Raising a lower bound one Pauli string at a time: one empty orbital and three lone pairs of thioketene with its C2–S bond stretched to 3.25 Å

Thioketene (C₂H₂S, SMILES C=C=S, with its heavy atoms numbered from the left), with its C2–S bond stretched from 1.56 to 3.25 Å. It lies in the yz plane. We keep 6 electrons in 4 localized RHF/def2-SVP orbitals, and freeze the other 24. Filled in the mean field: 1 = sp(C2), 2 = py(S), 3 = px(S). Empty: 4 = pz(S).

With 3 up and 3 down electrons there are 16 determinants, which fit in 4 qubits. Qubits 1 and 2 say which orbital has no up electron, as 00, 10, 01 or 11 for orbitals 1 to 4, and qubits 3 and 4 say which has no down electron. In Pauli strings, with rounded coefficients in millihartree and without its constant or any very small terms, H is defined as the average of this sum and its image under the exchange of qubits 1 ↔ 3 and 2 ↔ 4:
246 Z1 + 247 Z2 + 24 X1X2 − 24 Y1Y2 + 240 Z1Z2 + 7 X1X3 + 49 Z1Z3 − 3 X1X4 + 71 Z1Z4 + 7 X2X4 + 49 Z2Z4 + 22 X1X2Z3 − 13 X1Z2X3 − 22 Y1Y2Z3 + 78 Z1Z2Z3 + 22 X1X2Z4 − 22 Y1Y2Z4 − 13 Z1X2X4 + 78 Z1Z2Z4 + 10 X1X2X3X4 + 7 Y1Y2X3X4 + 21 X1X2Z3Z4 + 7 X1Z2X3Z4 + 3 X1Z2Z3X4 + 10 Y1Y2Y3Y4 − 21 Y1Y2Z3Z4 + 7 Z1X2Z3X4 + 56 Z1Z2Z3Z4

E₀ is the lowest eigenvalue of this H. Its energy is linear in the moments, the expectation values of Pauli strings. As H is real, we can take the state to be real, so that strings with an odd number of Y's have moment zero. We also average the state over the exchange, so that a string and its image have the same moment. Minimizing ⟨H⟩ over all values of the moments that meet a chosen set of necessary conditions is a semidefinite program, and gives a lower bound (the moment or sum-of-squares hierarchy, or bootstrap).

The conditions that we impose are:
- Box bounds: every moment is within ±1.
- The square O†O has ⟨O†O⟩ ≥ 0 for every real combination O of the operators in a chosen basis, so that their moment matrix ⟨A†B⟩ is positive semidefinite. The basis can hold 1 and any string, times i if it has an odd number of Y's. Products follow from X² = Y² = Z² = 1, XY = iZ, YZ = iX and ZX = iY. A moment enters the program when it first appears in H or in a condition, so a larger basis can bring new unknowns. So we test a candidate on the known part of its matrix, leaving out the operators whose products with it are new moments.

This H is small enough to diagonalize, so we do that first. To make a trial state, we take the main kets of the exact lowest state, and optimize and round their amplitudes. This trial state, which we don't normalize, gives an upper bound. Its kets give the qubits in order, with Z = 1 on 0 and Z = −1 on 1.
ψ = 10|1101⟩ − 10|0111⟩
Its energy is U ≈ −252.000, and its correlation energy, counted from its first ket, is 27. By the gap we mean U minus the lower bound, and by a gain or loss a rise or fall of the lower bound. We also use E₀ to judge our progress and decide when to stop.

We start with these operators in the basis:
Basis: 1, X1, iY1, Z1, X2, iY2, Z2, X3, iY3, Z3, X4, iY4, Z4
The bound is then −824.

At each step we look for single operators or small groups that would rule out the current minimizer, and shortlist them, mainly by cheap estimates that use ψ. We try each candidate by solving again, and keep the one that raises the bound most per operator. Those that we show or work through are picked afterwards: the winner, and a sample that favours large gains and violations. Choices are made before rounding, and ties or very near ties are broken arbitrarily. Gains, losses and computed bounds follow from the rounded gaps, so a very small gain or loss shows as zero. Moments, matrix entries, weights and other diagnostics are each rounded from unrounded values, so they can disagree in the last digits, or show as zero when small. Numbers are computed in floating point unless they are called proved. Proved bounds are rounded outwards, and the windows between them come from the printed numbers, as do percentages. By the minimizer we mean the optimal moments, taken near their analytic centre if they aren't unique.

In tables, O combines the new operators, and perhaps some already in the basis, so that its square has a negative average at the minimizer.

Steps 1 to 4, showing only what we keep:
step | gap | add | O | ⟨O†O⟩ | in ψ | gain
1 | 572 | Z1Z2 | Z1Z2 + 0.9 Z3 + 0.9 Z4 | −2.2 | 4.4 | 236
2 | 336 | Z1Z3Z4 | Z1 + Z2 + Z1Z3Z4 | −3.0 | 1.0 | 95
3 | 240.9 | Z2X3X4 | Z2X3X4 + 0.7 Z1 + 0.7 Z1Z2 + 0.7 | −2.6 | 1.5 | 96.2
4 | 144.7 | Z2Y3Y4 | Z2Y3Y4 − 0.8 Z1Z2 − 0.7 Z2 − 0.7 | −2.5 | 1.6 | 59.6

The dual solution is a certificate: it writes ⟨H⟩ as the bound plus nonnegative terms, such as weighted squares. A term's slack is its value in ψ, so the slacks add up to the gap and show where the bound, or ψ, falls short. In a tight certificate, an operator's square can therefore have a large weight only if the operator nearly annihilates ψ. A certificate's split into squares isn't unique, so squares that we quote in different places can come from different splits.

Step 5. The gap is 85.1. We try 51 candidates, and show 12.
(a) The minimizer has ⟨X1Z2Z3X4⟩ = −1 (0.00 in ψ; coefficient 3 in ⟨H⟩, counting every term with this moment), ⟨Y1Y2⟩ = −0.29 and ⟨X1Z2X3Z4⟩ = −1. For O = Z1Z2X3Z4 + 0.8 iY1 + 0.8 iY2,
⟨O†O⟩ = 2.28 + 1.6⟨X1Z2X3Z4⟩ + 1.6⟨X1Z2Z3X4⟩ + 1.28⟨Y1Y2⟩ = 2.28 − 1.60 − 1.60 − 0.37 = −1.29, against 0.68 in ψ.
Adding Z1Z2X3Z4 would bring in the new moment ⟨X1Z2Z3Z4⟩, and constrain ⟨X1Z2Z3X4⟩, whose box-bound term has slack 3. It gains 6.6.
(b) The minimizer has ⟨Y1Y3⟩ = 0.70 (−1.00 in ψ; coefficient 0 in ⟨H⟩), ⟨X1X2X3X4⟩ = −1 (0.00 in ψ; coefficient 10 in ⟨H⟩) and ⟨Z1X2Z3X4⟩ = −1 (0.00 in ψ; coefficient 7 in ⟨H⟩). For O = X1X2Z3X4 − 0.9 iY1 + 0.9 iY3,
⟨O†O⟩ = 2.62 + 1.8⟨Z1X2Z3X4⟩ + 1.8⟨X1X2X3X4⟩ − 1.62⟨Y1Y3⟩ = 2.62 − 1.80 − 1.80 − 1.13 = −2.11, against 4.2 in ψ.
Adding X1X2Z3X4 would bring in 5 new moments, and constrain ⟨Z1X2X4⟩, ⟨X1X2X3X4⟩, ⟨Z1X2Z3X4⟩ and ⟨X1Z2Z3X4⟩, whose box-bound terms have slack 13 + 10 + 7 + 3 = 33. It gains 16.8.
Gains from other candidates: iZ1X2Y4 → 6.6; X1X3Z4 → 13.3; Z1Z3X4 → 5.7; X1X2X3Z4 → 16.5; iX1Y2X3X4 → 14.7; X1Z2X3X4 → 16.5; iY1X2Z3X4 and iZ1Y2Y3Y4 → 13.6; iY1Y2Y3X4 → 4.6; iZ1X2Z3Y4 → 5.9; iZ1Y2Z3X4 → 7.6.
We keep X1X2Z3X4. The new certificate has X1X2Z3X4 in the square of X1X2Z3X4 − 0.65 X1 + 0.5 iY3 − 0.4 X3 + …, with weight 10, and its cross terms with X1X2Z3X4 supply all of the coefficient 10 of ⟨X1X2X3X4⟩ in ⟨H⟩.

If a square averages to −v at the minimizer, forcing it up to zero should raise the bound by about kv²/2, where k is its stiffness. A new operator often gains more than that, since it allows other squares too. One extra solve gives the stiffness of every square: 1/k = gᵀ(∇²Φ)⁻¹g, where g is the gradient of that average with respect to the independent moments, and Φ = −μ Σ log det is the interior-point solver's barrier, summed over the blocks and scalar inequalities, at the central path's point with μ = gap/200. These estimates can be a poor guide, so we leave them out at steps where box bounds account for much of the gap.

Step 6. The gap is 68.3. We try 50 candidates, and show 13.
Terms with most slack, taking at most one from each block: the square of Z2 + 0.79 Z1Z2 + 0.49 Z1 + 0.84 + … with weight 57 has 21; 10(1 + ⟨Y1Y2Y3Y4⟩) has 10; 7.0(1 + ⟨Y1Y2X3X4⟩) has 7.
(a) The minimizer has ⟨X2X4⟩ = −0.95 (0.00 in ψ; coefficient 7 in ⟨H⟩), ⟨Z1X2Z3X4⟩ = −0.91 (0.00 in ψ; coefficient 7 in ⟨H⟩) and ⟨Z1Z3⟩ = −0.27. For O = X4 + 0.8 X2 + 0.8 Z1X2Z3,
⟨O†O⟩ = 2.28 + 1.6⟨X2X4⟩ + 1.6⟨Z1X2Z3X4⟩ + 1.28⟨Z1Z3⟩ = 2.28 − 1.52 − 1.46 − 0.35 = −1.05, against 1.0 in ψ.
Adding Z1X2Z3 would bring in the new moments ⟨X1Y2Z3Y4⟩ and ⟨Y1X2Z3Y4⟩, and give the enlarged matrix the lowest eigenvalue −0.52, whose eigenvector's square has stiffness 53, which suggests a gain of 7.2. It gains 4.7.
(b) The minimizer has ⟨Y1Y2X3X4⟩ = −1 (0.00 in ψ; coefficient 7 in ⟨H⟩), ⟨Z1X2X4⟩ = 0.65 (0.00 in ψ; coefficient −13 in ⟨H⟩) and ⟨X1Z2X3⟩ = 1. For O = X2Y3Y4 + 0.9 X1 − 0.9 X1X2Z3X4,
⟨O†O⟩ = 2.62 + 1.8⟨Y1Y2X3X4⟩ − 1.8⟨X1Z2X3⟩ − 1.62⟨Z1X2X4⟩ = 2.62 − 1.80 − 1.80 − 1.05 = −2.03, against 0.82 in ψ.
Adding X2Y3Y4 would give eigenvalue −1.0 and stiffness 51, so we expect 26. It gains 16.4.
Gains from other candidates: iY1X2, X1Z3X4 and iZ1Y2X3Z4 → 20.2; iX2Y4 → 5.1; X3Z4 → 12.8; Z3Z4 → 16.0; iX1Y2X3 → 5.7; iY1X2X4 → 5.8; iY2Y3Y4 → 12.0; X1Z2X3Z4 → 10.0; Y1Y2Y3Y4 → 7.8; iY1Z2X3Z4 → 8.2; Z1Z2X3Z4 → 14.6.
We keep X2Y3Y4. To see why X2Y3Y4 and X1X2Z3X4 go together, note that X2Y3Y4|0111⟩ = −X1X2Z3X4|1101⟩. These kets have amplitudes −10 and 10 in ψ, so they cancel in X2Y3Y4 − X1X2Z3X4. Its square averages to 0 in ψ, against 1.0 for X2Y3Y4 alone. The new certificate has X2Y3Y4 in the square of X1X2Z3X4 − 0.55 X2Y3Y4 − 0.54 X1 + 0.42 iY3 + …, with weight 12, and its cross terms with X2Y3Y4 supply all of the coefficient −13 of ⟨X1Z2X3⟩ in ⟨H⟩.

Step 7. The gap is 51.9. We try 50 candidates, and show 7.
The off-diagonal moments that lower the minimizer's energy most, relative to ψ, are ⟨Y1Y2Z3⟩ = 0.80 (0.00 in ψ; coefficient −22 in ⟨H⟩), ⟨X1X2⟩ = −0.56 (0.00 in ψ; coefficient 24 in ⟨H⟩) and ⟨Y1Y2Y3Y4⟩ = −1 (0.00 in ψ; coefficient 10 in ⟨H⟩).
The minimizer has ⟨Y1Y2Y3Y4⟩ = −1 (0.00 in ψ; coefficient 10 in ⟨H⟩), ⟨Y2Y4⟩ = 0.83 (0.00 in ψ; coefficient 0 in ⟨H⟩), ⟨Z1X2Z3X4⟩ = −0.78 (0.00 in ψ; coefficient 7 in ⟨H⟩), ⟨Y1Y3⟩ = −0.44, ⟨X1X2X3X4⟩ = −0.41 and ⟨Z1Z2Z3Z4⟩ = −0.48. For O = iY1Y2Y4 + 0.8 X1X2Z3X4 − 0.7 iY1 + 0.6 iY3,
⟨O†O⟩ = 2.49 + 1.6⟨Z1Z2Z3Z4⟩ − 1.4⟨Y2Y4⟩ + 1.2⟨Y1Y2Y3Y4⟩ + 1.12⟨Z1X2Z3X4⟩ + 0.96⟨X1X2X3X4⟩ − 0.84⟨Y1Y3⟩ = 2.49 (diagonal) − 4.03 (cross terms) = −1.54, against 1.7 in ψ.
Adding iY1Y2Y4 would bring in 5 new moments, and give eigenvalue −0.77 and stiffness 3.0, so we expect 0.9. It gains 4.6.
Other candidates:
add | lowest eigenvector of the enlarged matrix | eigenvalue −v | eigenvector's square in ψ | k | kv²/2 | gain
iX2Y4 | 0.6 iX2Y4 + 0.5 Z2 + 0.4 Z4 + 0.4 Z1Z3Z4 + … | −1.0 | 0.51 | 5.1 | 2.6 | 3.2
Z3Z4 | 0.5 Z3Z4 + 0.4 Z1Z3Z4 + 0.3 Z4 + 0.5 + … | −0.25 | 0.15 | 490 | 15 | 15.7
iY2Y3Y4 | 0.6 iY2Y3Y4 − 0.5 X1X2Z3X4 + 0.5 iY1 − 0.2 iY3 + … | −1.1 | 0.61 | 7.0 | 4.2 | 10.6
Z1Z2X3Z4 | 0.6 Z1Z2X3Z4 − 0.6 X1X2Z3X4 + 0.5 iY1 + 0.2 X2Y3Y4 + … | −1.0 | 0.20 | 83 | 42 | 14.1
Z1Z2Y3Y4 | 0.5 Z1Z2Y3Y4 − 0.5 Z2 + 0.4 Z2Y3Y4 − 0.3 Z2X3X4 + … | −0.45 | 1.5 | 32 | 3.2 | 2.2
Z1Z2Z3X4 | 0.6 iY2 − 0.5 iY4 + 0.5 Z1Z2Z3X4 − 0.2 X1X2Z3X4 + … | −0.52 | 0.37 | 4.3 | 0.6 | 0.9
We keep Z3Z4. Note that Z3Z4|1101⟩ = −Z3|1101⟩. So this ket of ψ is annihilated by Z3Z4 + Z3. Its square averages to 0 in ψ, against 1.0 for Z3Z4 alone. The new certificate has Z3Z4 in the square of Z4 + Z2 + 0.75 Z3Z4 + 0.55 Z3 + 0.11 Z2X3X4 + 1.26 + …, with weight 27, and its cross terms with Z3Z4 supply −4.6 of the coefficient −22 of ⟨Y1Y2Z4⟩ in ⟨H⟩.

Step 8. The gap is 36.2. We try 50 candidates, and show 11.
Terms with most slack: the square of Z2 + 0.95 Z1Z2 + 0.7 Z1 + 0.67 + … with weight 30 has 11; 10(1 + ⟨Y1Y2Y3Y4⟩) has 10.
(a) The minimizer has ⟨Y1Y2Y3Y4⟩ = −1 (0.00 in ψ; coefficient 10 in ⟨H⟩), ⟨Z1X2Z3X4⟩ = −0.75 (0.00 in ψ; coefficient 7 in ⟨H⟩) and ⟨X1Z2X3Z4⟩ = −1. For O = Z1Z2X3Z4 + 0.9 iY1 − 0.9 X1X2Z3X4,
⟨O†O⟩ = 2.62 + 1.8⟨X1Z2X3Z4⟩ + 1.8⟨Y1Y2Y3Y4⟩ + 1.62⟨Z1X2Z3X4⟩ = 2.62 − 1.80 − 1.80 − 1.22 = −2.20, against 0.82 in ψ.
Adding Z1Z2X3Z4 would bring in the new moment ⟨X1Z2Z3Z4⟩. It gains 14.4.
(b) The minimizer has ⟨Z2Z4⟩ = −0.02 (1.00 in ψ), ⟨Z1Z3⟩ = −0.42 and ⟨Z1Z2Z3Z4⟩ = −0.67. For O = Z2 + Z4 + Z1Z2Z3 + Z1Z3Z4,
⟨O†O⟩ = 4 + 4⟨Z2Z4⟩ + 4⟨Z1Z3⟩ + 4⟨Z1Z2Z3Z4⟩ = 4.00 − 0.08 − 1.68 − 2.68 = −0.44, against 0 in ψ.
Adding Z1Z2Z3 would bring in the new moment ⟨X1Y2Z3Y4⟩. It gains 5.5.
Gains from other candidates: iY1X2 → 6.9; X1Z2Z4 and iZ1X2Y3X4 → 10.5; iY1X2X4 → 2.6; Z1X2X4 → 3.3; X2Z3X4 → 3.5; iY2Y3Y4 → 9.8; X1X2X3Z4 → 2.5; X1Z2Z3Z4 → 5.4; iZ1Y2Y3Y4 → 2.2.
We keep Z1Z2X3Z4. Note that Z1Z2X3Z4|0111⟩ = iY1|1101⟩. These kets have amplitudes −10 and 10 in ψ, so they cancel in Z1Z2X3Z4 + iY1. Its square averages to 0 in ψ, against 1.0 for Z1Z2X3Z4 alone. The new certificate has Z1Z2X3Z4 in the square of X1X2Z3X4 − 0.7 iY1 − 0.68 Z1Z2X3Z4 − 0.6 X2Y3Y4 + …, with weight 7.3, and its cross terms with Z1Z2X3Z4 supply all of the coefficient 10 of ⟨Y1Y2Y3Y4⟩ in ⟨H⟩.

Step 9. The gap is 21.82. We try 50 candidates, and show 6.
Terms with most slack: the square of Z2 + 0.94 Z1Z2 + 0.7 Z1 + 0.68 + … with weight 28 has 11.
Off the diagonal, the energy is lowered most by ⟨Y1Y2Z3⟩ = 0.64 (0.00 in ψ; coefficient −22 in ⟨H⟩), ⟨X1X2⟩ = −0.55 (0.00 in ψ; coefficient 24 in ⟨H⟩), ⟨Z1X2X4⟩ = 0.61 (0.00 in ψ; coefficient −13 in ⟨H⟩) and ⟨X2X4⟩ = −0.82 (0.00 in ψ; coefficient 7 in ⟨H⟩).
add | eigenvector | −v | in ψ | k | kv²/2 | gain
iX2Y4 | 0.6 iX2Y4 + 0.5 Z2 + 0.4 Z4 + 0.4 Z1Z3Z4 + … | −0.71 | 0.49 | 11 | 2.8 | 2.60
iZ1Y2X3 | 0.6 Z1Z2 − 0.4 iZ1Y2X3 + 0.4 Z2 + 0.3 Z2X3X4 + … | −0.23 | 0.45 | 66 | 1.7 | 3.40
Z1Z2Z3 | 0.5 Z2 + 0.5 Z1Z2Z3 + 0.4 Z1Z3Z4 + 0.4 Z4 + … | −0.28 | 0.065 | 160 | 6.3 | 6.20
iZ1X2Y4 | 0.6 iZ1X2Y4 + 0.5 Z1Z2 − 0.4 Z4 − 0.4 Z1Z3Z4 + … | −0.60 | 0.37 | 9.2 | 1.7 | 1.91
iZ1Y2Z4 | 0.5 Z1Z2X3Z4 − 0.5 iZ1Y2Z4 + 0.4 iY2 − 0.4 X2 + … | −0.29 | 0.36 | 49 | 2.1 | 2.01
Z1X3X4 | 0.5 Z1X3X4 + 0.5 Z3Z4 + 0.5 Z1Z2 − 0.4 Z2Y3Y4 + … | −0.35 | 0.047 | 9.0 | 0.55 | 5.12
We keep Z1Z2Z3. The new certificate has Z1Z2Z3 in the square of Z2 + 0.79 Z1Z2 + 0.21 Z1Z2Z3 + 0.95 + …, with weight 60.

Step 10. The gap is 15.62. We try 51 candidates, and show 9.
(a) The minimizer has ⟨Y2Y4⟩ = 0.59 (0.00 in ψ; coefficient 0 in ⟨H⟩), ⟨Z1X2Z3X4⟩ = −0.52 (0.00 in ψ; coefficient 7 in ⟨H⟩) and ⟨Z1Z2Z3Z4⟩ = −0.81. For O = Z1Z2 + Z3Z4 + 0.8 iY2Z3X4,
⟨O†O⟩ = 2.64 + 2⟨Z1Z2Z3Z4⟩ + 1.6⟨Z1X2Z3X4⟩ − 1.6⟨Y2Y4⟩ = 2.64 − 1.62 − 0.83 − 0.94 = −0.75, against 0.64 in ψ.
Adding iY2Z3X4 would bring in the new moments ⟨X1Z2X4⟩ and ⟨Z1Y2Y4⟩, and give eigenvalue −0.59 and stiffness 12, so we expect 2.1. It gains 2.26.
(b) The minimizer has ⟨X2X4⟩ = −0.76 (0.00 in ψ; coefficient 7 in ⟨H⟩), ⟨Z2⟩ = −0.62, ⟨X1Z2X3⟩ = 0.70 and ⟨X1X2X3X4⟩ = −0.24. For O = X2Y3Y4 − 0.9 iY3Z4 − 0.7 X1X2Z3X4 − 0.6 iY3,
⟨O†O⟩ = 2.66 + 1.8⟨X2X4⟩ − 1.4⟨X1Z2X3⟩ + 1.08⟨Z2⟩ + 0.84⟨X1X2X3X4⟩ = 2.66 − 1.37 − 0.98 − 0.67 − 0.20 = −0.56, against 0.18 in ψ.
Adding iY3Z4 would bring in the new moments ⟨Y1Z2Y3⟩ and ⟨Y1Z2Y4⟩, and give eigenvalue −0.28 and stiffness 150, so we expect 5.9. It gains 3.97.
Gains from other candidates: X1X2 → 3.40; Y1Y2 → 2.56; iY2X4 → 2.25; iY1Y2Y4 → 1.51; Z1Y3Y4 → 3.55; iZ2Y3X4 → 3.36; Z1X2Z3Z4 → 1.24.
We keep iY3Z4. Note that iY3Z4|1101⟩ = −iY3|1101⟩. So this ket of ψ is annihilated by iY3Z4 + iY3. Its square averages to 0 in ψ, against 1.0 for iY3Z4 alone. The new certificate has iY3Z4 in the square of X1X2Z3X4 + iY3 + 0.91 iY3Z4 − 0.84 X2Y3Y4 + …, with weight 4.8.

Step 11. The gap is 11.65. We try 50 candidates, and show 8.
Off the diagonal, the energy is lowered most by ⟨X1X2⟩ = −0.45 (0.00 in ψ; coefficient 24 in ⟨H⟩), ⟨Y1Y2Z3⟩ = 0.43 (0.00 in ψ; coefficient −22 in ⟨H⟩), ⟨Z1X2X4⟩ = 0.72 (0.00 in ψ; coefficient −13 in ⟨H⟩) and ⟨Y1Y2⟩ = 0.19 (0.00 in ψ; coefficient −24 in ⟨H⟩).
add | eigenvector | −v | in ψ | k | kv²/2 | gain
iX1Y2 | 0.6 Z2 + 0.5 Z1Z2 + 0.4 iX1Y2 + 0.3 Z1 + … | −0.14 | 0.26 | 210 | 2.1 | 3.44
Z1X2, Z1X2Z4, Z1Z3X4 | 0.6 Z1X2 − 0.4 Z1Z3X4 + 0.3 Z1X2Z4 − 0.3 X4 + … | −0.64 | 0.21 | 28 | 5.7 | 3.85
Z1X2, Z1Z3X4, X2X3X4 | 0.5 Z1X2 − 0.4 X4 − 0.3 Z1Z3X4 + 0.3 iY3 + … | −0.60 | 0.51 | 40 | 7.2 | 3.78
X3X4 | 0.5 X3X4 + 0.4 Z1Z3Z4 + 0.3 Z2 + 0.4 + … | −0.28 | 0.11 | 62 | 2.4 | 3.49
iZ1Y2X3 | 0.5 Z1Z2 + 0.5 Z2 − 0.5 iZ1Y2X3 + 0.4 Z2X3X4 + … | −0.26 | 0.48 | 69 | 2.3 | 2.13
Z1Y3Y4 | 0.5 Z1Y3Y4 − 0.4 Z2X3X4 − 0.4 Z2 − 0.4 + … | −0.29 | 0.038 | 29 | 1.2 | 3.88
iY2Z3X4 | 0.5 iY2Z3X4 + 0.5 Z3Z4 − 0.5 Z2 − 0.4 Z1Z2Z3 + … | −0.51 | 0.35 | 5.3 | 0.69 | 1.33
iZ2Y3X4 | 0.6 Z1Z2 − 0.4 Z2Y3Y4 + 0.4 Z2 − 0.3 iZ2Y3X4 + … | −0.073 | 0.10 | 380 | 1.0 | 3.15
We keep Z1Y3Y4.

Step 12. The gap is 7.77. We try 50 candidates, and show 10.
Terms with most slack: the square of X1X2Z3X4 − 0.7 X1 − 0.69 Z1Z2X3Z4 − 0.52 iY1 + … with weight 4.0 has 6.1.
add | eigenvector | −v | in ψ | k | kv²/2 | gain
X1Z2, Y1Y2X4 | 0.5 X1Z2 + 0.5 X1 − 0.5 X1X2Z3X4 − 0.4 Y1Y2X4 + … | −0.42 | 0.16 | 44 | 3.9 | 2.96
iY1X2 | 0.4 Z1 + 0.4 iY1X2 + 0.4 Z2X3X4 − 0.4 Z1Y3Y4 + … | −0.27 | 0.20 | 35 | 1.3 | 4.40
Z1X2, X2Z3, Z1Z3X4 | 0.5 X4 − 0.5 X2Z3 − 0.5 Z1X2 + 0.4 Z1Z3X4 + … | −0.92 | 0.18 | 15 | 6.3 | 4.47
X1X2X4 | 0.5 X1X2X4 + 0.5 iY1 − 0.4 iY3Z4 − 0.3 X2 + … | −0.27 | 0.60 | 35 | 1.3 | 0.92
iZ1X2Y4 | 0.6 iZ1X2Y4 + 0.5 Z1Z2 − 0.4 Z1Z3Z4 − 0.4 Z4 + … | −0.52 | 0.37 | 4.6 | 0.62 | 1.00
X2X3X4 | 0.6 iY3 + 0.5 X2X3X4 + 0.4 iY3Z4 − 0.4 X4 + … | −0.29 | 0.61 | 84 | 3.5 | 2.22
iX2Z3Y4 | 0.6 iX2Z3Y4 − 0.5 Z1Z3Z4 − 0.5 Z4 + 0.3 Z1Y3Y4 + … | −0.30 | 0.42 | 42 | 1.9 | 1.65
iY2Y3Y4 | 0.5 iY2Y3Y4 + 0.4 Z1Z2X3Z4 − 0.3 X1X2Z3X4 − 0.3 iY3 + … | −0.50 | 0.10 | 10 | 1.3 | 2.10
iY2Z3X4 | 0.6 iY2Z3X4 + 0.5 Z3Z4 − 0.5 Z2 − 0.4 Z1Z2Z3 + … | −0.53 | 0.37 | 4.8 | 0.67 | 1.01
Z2X3Z4 | 0.6 X1 + 0.5 Z2X3Z4 − 0.3 X1X2Z3X4 + 0.3 iY3Z4 + … | −0.29 | 0.40 | 71 | 3.0 | 2.00
We keep iY1X2.

Step 13. The gap is 3.37. We try 50 candidates, and show 13.
(a) The minimizer has ⟨Z1X2Z3X4⟩ = −0.42 (0.00 in ψ; coefficient 7 in ⟨H⟩), ⟨X1Z2X3Z4⟩ = −0.71 and ⟨Y1Y2Y3Y4⟩ = −0.11. For O = iY1 + iY2Y3Y4 − X1X2Z3X4 + Z1Z2X3Z4,
⟨O†O⟩ = 4 + 4⟨Y1Y2Y3Y4⟩ + 4⟨Z1X2Z3X4⟩ + 4⟨X1Z2X3Z4⟩ = 4.00 − 0.44 − 1.68 − 2.84 = −0.96, against 0 in ψ.
Adding iY2Y3Y4 would bring in the new moments ⟨X1Y2Y4⟩ and ⟨Z1Y2Y4⟩, and give eigenvalue −0.39 and stiffness 3.9, so we expect 0.30. It gains 1.95.
(b) The minimizer has ⟨Z1X2X4⟩ = 0.72 (0.00 in ψ; coefficient −13 in ⟨H⟩) and ⟨Z1Z3⟩ = −0.28. For O = iY2Z3X4 − 0.8 Z2 − 0.8 Z1Z2Z3,
⟨O†O⟩ = 2.28 − 3.2⟨Z1X2X4⟩ + 1.28⟨Z1Z3⟩ = 2.28 − 2.30 − 0.36 = −0.38, against 1.0 in ψ.
Adding iY2Z3X4 would bring in the new moments ⟨X1Y2Y4⟩, ⟨X1Z2X4⟩ and ⟨Z1Y2Y4⟩, and give eigenvalue −0.51 and stiffness 1.0, so we expect 0.13. It gains 0.49.
Gains from other candidates: iZ1Y3 → 0.67; iZ1Y3, iX2Y3X4 and Z1X2X3X4 → 1.77; X3Z4 → 0.97; Y1Z2Y3 → 0.45; iY1X2X4 → 0.57; Z1X2X4 → 0.76; iZ1X2Y4 → 0.50; X2Z3X4 → 0.65; iX2Z3Y4 → 0.49; Z2X3Z4 → 0.92; iX1X2Z3Y4 → 0.95.
We keep iY2Y3Y4. Note that iY2Y3Y4|0111⟩ = −X1X2Z3X4|1101⟩. These kets have amplitudes −10 and 10 in ψ, so they cancel in iY2Y3Y4 − X1X2Z3X4. Its square averages to 0 in ψ, against 1.0 for iY2Y3Y4 alone. The new certificate has iY2Y3Y4 in the square of X1X2Z3X4 − 0.76 Z1Z2X3Z4 − 0.66 iY2Y3Y4 − 0.65 iY1 + …, with weight 3.1, and its cross terms with iY2Y3Y4 supply 4.1 of the coefficient 7 of ⟨X1Z2X3Z4⟩ in ⟨H⟩.

Step 14. The gap is 1.415. We try 51 candidates, and show 9.
Terms with most slack: the square of X1X2Z3X4 − 0.65 X2Y3Y4 − 0.65 X1 + 0.49 iY3 + … with weight 10 has 0.98.
add | eigenvector | −v | in ψ | k | kv²/2 | gain
Z2X3, iZ1Y3Z4 | 0.5 Z2X3 − 0.5 iZ1Y3Z4 + 0.4 iY3 − 0.3 X2Y3Y4 + … | −0.22 | 0.035 | 28 | 0.68 | 0.920
Z1X2X4 | 0.5 Z2 + 0.4 Z4 − 0.3 Z1X2X4 + 0.6 + … | −0.060 | 0.10 | 69 | 0.12 | 0.565
X3Z4 | 0.6 X3Z4 − 0.5 X2Y3Y4 + 0.4 X1X2Z3X4 − 0.4 X1 + … | −0.25 | 0.008 | 21 | 0.66 | 0.565
iY1Y2Y4 | 0.7 X1X2Z3X4 + 0.5 iY1Y2Y4 − 0.3 X2Y3Y4 − 0.3 X1 + … | −0.20 | 0.030 | 24 | 0.48 | 0.518
iZ1Y2X4, iX2Z3Y4 | 0.5 iZ1Y2X4 + 0.5 iX2Z3Y4 − 0.3 Z4 − 0.3 Z2 + … | −0.60 | <0.001 | 1.4 | 0.25 | 0.505
iY2Z3X4 | 0.5 Z2 + 0.5 Z1Z2Z3 − 0.4 iY2Z3X4 + 0.3 Z4 + … | −0.18 | 0.17 | 5.8 | 0.094 | 0.178
Z2X3Z4 | 0.5 X1X2Z3X4 − 0.4 X2Y3Y4 − 0.4 X1 − 0.4 Z2X3Z4 + … | −0.033 | 0.10 | 49 | 0.027 | 0.101
Z1Y2Y3X4 | 0.6 X2Y3Y4 − 0.5 X1X2Z3X4 + 0.3 X1 − 0.2 Z1Y2Y3X4 + … | −0.032 | 0.066 | 180 | 0.092 | 0.216
Z1Z2Z3Z4 | 0.6 Z1Z2Z3Z4 + 0.4 Z1Z2Z3 + 0.4 Z1Z3Z4 − 0.2 Z3Z4 + … | −0.22 | 0.002 | 6.8 | 0.16 | 0.301
We keep Z1X2X4.

Step 15. The gap is 0.850. We try 50 candidates, and show 6.
add | eigenvector | −v | in ψ | k | kv²/2 | gain
Y1Y3 | 0.5 Z1Z2Z3 + 0.5 Z1Z3Z4 + 0.4 Y1Y3 + 0.4 Z4 + … | −0.12 | 0.005 | 6.5 | 0.047 | 0.138
X1X4 | 0.5 Z2X3X4 + 0.4 Z3 − 0.4 X1X4 + 0.4 + … | −0.15 | 0.061 | 20 | 0.23 | 0.285
X2X3 | 0.5 Z1 + 0.4 Z2 − 0.2 X2X3 + 0.5 + … | −0.056 | 0.068 | 62 | 0.10 | 0.305
Z2Z3 | 0.5 Z2Z3 + 0.5 Z1Z2 − 0.3 Z4 + 0.3 Z1Z2Z3 + … | −0.038 | 0.017 | 85 | 0.061 | 0.071
iZ1Y2X3 | 0.5 iZ1Y2X3 + 0.5 Z3Z4 − 0.4 Z2 + 0.3 iY1X2 + … | −0.22 | 0.085 | 1.2 | 0.029 | 0.279
iX1Z3Y4 | 0.5 iX1Z3Y4 − 0.4 Z4 + 0.4 Z1Z2 + 0.4 Z2Y3Y4 + … | −0.21 | 0.082 | 0.85 | 0.019 | 0.262
We keep X2X3.

Step 16. The gap is 0.545. We try 51 candidates, and show 9.
add | eigenvector | −v | in ψ | k | kv²/2 | gain
Y1Y3, X1Z2X3Z4 | 0.5 Y1Y3 − 0.5 X1Z2X3Z4 + 0.4 Z4 + 0.4 Z2 + … | −0.48 | 0.003 | 1.2 | 0.14 | 0.228
iY1Z4 | 0.6 iY3 − 0.6 Z1Z2X3Z4 + 0.4 iY1Z4 + 0.3 iY1 + … | −0.10 | 0.009 | 15 | 0.075 | 0.109
X1X2X3 | 0.5 Z1Z2X3Z4 − 0.4 X1X2Z3X4 + 0.4 iY2Y3Y4 + 0.2 X1X2X3 + … | −0.0078 | 0.0029 | 230 | 0.007 | 0.020
X1Z2X3 | 0.5 Z1Y3Y4 − 0.5 X1Z2X3 − 0.4 Z2X3X4 + 0.4 + … | −0.14 | 0.012 | 1.2 | 0.012 | 0.223
Z1Z2Z4 | 0.5 Z1Z2Z4 − 0.4 Z1Z3Z4 + 0.4 Z3 − 0.4 Z2 + … | −0.12 | 0.021 | 30 | 0.22 | 0.219
X1X3Z4 | 0.5 Z1 + 0.4 Z2 − 0.3 X1X3Z4 + 0.6 + … | −0.053 | 0.0045 | 82 | 0.12 | 0.229
X2Z3X4 | 0.5 Z1X2X4 + 0.4 X2Z3X4 + 0.4 Z3 + 0.4 Z1 + … | −0.11 | 0.029 | 11 | 0.067 | 0.212
X1Z2X3Z4 | 0.5 Z2 + 0.5 Z4 − 0.5 X1Z2X3Z4 + 0.3 Z1Z2Z3 + … | −0.19 | 0.013 | 6.0 | 0.11 | 0.197
iX1Z2Y3Z4 | 0.8 Z3Z4 − 0.4 iX1Z2Y3Z4 + 0.3 Z1Z2 + 0.2 Z4 + … | −0.10 | 0.033 | 10 | 0.050 | 0.184
We keep X1X3Z4.

Step 17. The gap is 0.316. We try 51 candidates, and show 7.
Terms with most slack: the square of Z2 + 0.8 Z1Z2 + 0.78 Z1 + 1.17 + … with weight 45 has 0.22.
add | eigenvector | −v | in ψ | k | kv²/2 | gain
Z2Z4 | 0.5 Z2Z4 + 0.4 Z4 + 0.4 Z2 − 0.3 Z1 + … | −0.049 | 0.0019 | 31 | 0.037 | 0.056
X2Z3X4 | 0.6 Z1X2X4 + 0.5 X2Z3X4 − 0.4 X1X3Z4 − 0.3 + … | −0.11 | 0.047 | 2.1 | 0.013 | 0.140
iX2Z3Y4 | 0.6 Z1X2X4 + 0.5 iX2Z3Y4 − 0.4 X1X3Z4 − 0.3 Z4 + … | −0.13 | 0.047 | 1.9 | 0.016 | 0.078
iY2Z3X4 | 0.5 Z1X2X4 − 0.5 X1X3Z4 + 0.5 iY2Z3X4 − 0.4 Z2 + … | −0.13 | 0.030 | 2.4 | 0.020 | 0.083
Y2Z3Y4 | 0.6 Y2Z3Y4 − 0.5 Z1X2X4 + 0.5 X1X3Z4 − 0.2 iY1X2 + … | −0.30 | 0.051 | 0.44 | 0.020 | 0.028
Z2Z3Z4 | 0.5 Z2Z3Z4 − 0.4 Z1Z2Z3 + 0.4 Z1 − 0.4 Z4 + … | −0.044 | 0.0011 | 37 | 0.036 | 0.068
iX1X2Y3X4 | 0.5 Z2 + 0.5 iX1X2Y3X4 − 0.5 Z1X2X4 + 0.3 Z1Z3Z4 + … | −0.26 | 0.026 | 0.50 | 0.017 | 0.014
We keep X2Z3X4.

With 17 operators added, the bound is −252.176 and the gap is 0.176. We stop here, because little is left to gain in this way.

Putting every allowed operator into the basis would leave a gap of 0.099.

To see which of the first 16 choices still matter, we take each out of the final basis in turn:
operators | gain when added | loss if removed now
Z1Z2 | 236 | 17.07
Z1Z3Z4 | 95 | 3.25
Z2X3X4 | 96.2 | 13.68
Z2Y3Y4 | 59.6 | 0.000
X1X2Z3X4 | 16.8 | 14.64
X2Y3Y4 | 16.4 | 5.94
Z3Z4 | 15.7 | 9.91
Z1Z2X3Z4 | 14.4 | 4.85
Z1Z2Z3 | 6.20 | 2.89
iY3Z4 | 3.97 | 2.699
Z1Y3Y4 | 3.88 | 4.80
iY1X2 | 4.40 | 1.465
iY2Y3Y4 | 1.95 | 1.606
Z1X2X4 | 0.565 | 0.118
X2X3 | 0.305 | 0.271
X1X3Z4 | 0.229 | 0.157

The sum-of-squares certificate for the conditions that we chose, rounded to rational numbers and verified in exact arithmetic, proves E₀ ≥ −252.176. These are some of its main squares:
weight | operator | slack
49 | Z2 + 0.81 Z1Z2 + 0.81 Z1 + 1.12 + … | 0.136
7.2 | X1X2Z3X4 − 0.72 X2Y3Y4 + 0.69 iY3 − 0.61 X1 + … | 0.003
5.1 | Z4 + 0.61 Z3Z4 − 0.59 Z1 + 0.42 Z1Z3Z4 + … | 0.034
1.6 | iY1 − 0.89 X2Y3Y4 + 0.88 iY2Y3Y4 − 0.88 X1 + … | 0.002
0.73 | Z1 + 0.93 Z3 + 0.79 Z1Z2 + 1.51 + … | 0.001
0.28 | Z1Z2X3Z4 − 0.95 X4 + 0.94 iY4 + 0.92 iY2 + … | 0.0002

With the trial state, we have proved −252.176 ≤ E₀ ≤ −252.000, a window of 0.176, or 0.65% of ψ's correlation energy. Our earlier diagonalization gave E₀ ≈ −252.099, so the lower bound is off by 0.077 and the upper by 0.099.